Torsional levels of isothiazole-3-carbaldehyde

Let φ be the N–C–C–O dihedral angle of isothiazole-3-carbaldehyde (SMILES O=Cc1ccsn1). In cm⁻¹, on 2π-periodic functions,

H = −(d/dφ)F(d/dφ) + V, F = 1.91 + 0.11 cos φ + 0.11 cos 2φ,
V = 1869 + 632 cos φ − 1205 cos 2φ + 32 cos 3φ.

V was fitted to MP2/def2-TZVP energies along a relaxed scan (rms error 10 cm⁻¹), and F to the inverse reduced moment of inertia; the rounded numbers define H. Let E₀ < E₁ < … be the levels whose states are even in φ. Bound the ground level E₀ and the spacings above it, and find what they prove about the shape of isothiazole-3-carbaldehyde. All claims are about this model, not about experiment.

Bounds, including derived ones, the tabulated min U and any figure marked "at least", are rounded outwards (lower ones down, upper ones up). Percentages come from the printed numbers.

Between 0° and 180°, V peaks at 84° (3104.0). The well at 0° has V = 1328.000 and V″ = 3900.00, so its harmonic quantum is √(2·2.13000·3900.00) = 128.895 and its harmonic ground level 1392.448. The well at 180° has V = 0.000 and V″ = 5740.00, so its harmonic quantum is √(2·1.91000·5740.00) = 148.077 and its harmonic ground level 74.039.

For any S(φ), Barta's inequality with exp S gives E₀ ≥ min U, where U = V − (FS′)′ − FS′². A cosine series S makes U a polynomial in cos φ, whose minimum is checked by Sturm's theorem.

S = −38.43 cos φ gives U ≈ 499.2078 + 520.0986 cos φ + 119.9511 cos 2φ + 66.2728 cos 3φ + 40.6138 cos 4φ, with the minimum 73.3611 at 174°.

S = −40.865 cos φ − 0.604 cos 2φ gives a U with the minima 73.5532 at 84° and 73.4205 at 173°.

S = −40.3777306 cos φ − 0.23684817 cos 2φ + 0.1084279 cos 3φ gives a U with the minima 73.450306 at 125°, 73.448070 at 169° and 73.448070 at 180°.

cosines in S | best min U found | distance to the upper bound 73.448092, relative to the zero-point energy 73.4 | time
1 | 73.361 | 0.12% | 70 ms
2 | 73.420 | 0.038% | 100 ms
3 | 73.448069 | 3.1×10⁻⁵% | 200 ms

Excited levels need another argument. Keep cos mφ for m ≤ M. Within the omitted waves H ≥ 1.78m², and only the first 3 of them couple back, so a finite matrix bounds every level from below. That floor passes E₅ only from m ≈ √(1392/1.78) = 28.0. The upper ends are Ritz values, and the results after this table use M = 48. Rows that would repeat the one above are left out.

M | E₀ | E₅ | time
12 | [−109, 77] | [514, 1688] | 10 ms
18 | [73.22, 73.49] | [784, 1512] | 10 ms
24 | [73.44798, 73.44815] | [1097, 1392] | 20 ms
30 | [73.448091, 73.448092] | [1304, 1392] | 20 ms
36 | [73.448091, 73.448092] | [1391.693103, 1391.693104] | 30 ms

In this table Barta's bound with 3 cosines is passed at M = 30. The lowest harmonic level, 74.039, is too high by at least 0.59.

With E₁ in [363.4335, 363.4336], the spacing E₁ − E₀ is 289.98 to 289.99. The same truncation works in the other sector, where the bounds are subtracted before rounding. Among sin mφ, the lowest level is 146.03 to 146.04 above E₀. E₀ is about 3030.6 below the lowest peak, at 84°.

Which levels belong to the well at 0°? A Ritz vector's residual, over the certified distance to the neighbouring levels, bounds the error in any probability (Davis–Kahan), here by 3×10⁻⁷. The weights from 0° to 84°, with its symmetric images, are:

level | energy | weight
E₀ | [73.448091, 73.448092] | ≤ 0.001
E₁ | [363.4335, 363.4336] | ≤ 0.001
E₂ | [645.0073, 645.0074] | ≤ 0.001
E₃ | [917.9238, 917.9239] | ≤ 0.001
E₄ | [1181.8957, 1181.8958] | ≤ 0.001
E₅ | [1391.693103, 1391.693104] | ≥ 0.999

So E₅ is the first of these levels to lie mostly in that range, and it is below the well's rim, 3104.0. That conformer of isothiazole-3-carbaldehyde is 1318.2 to 1318.3 cm⁻¹ above the ground level. Against the well at 180°, the minima alone would say 1328.00, and the harmonic levels 1318.41.

Gaps and ratios use the printed bounds unless stated. Intermediate decimals and uncertified values are each rounded from full precision.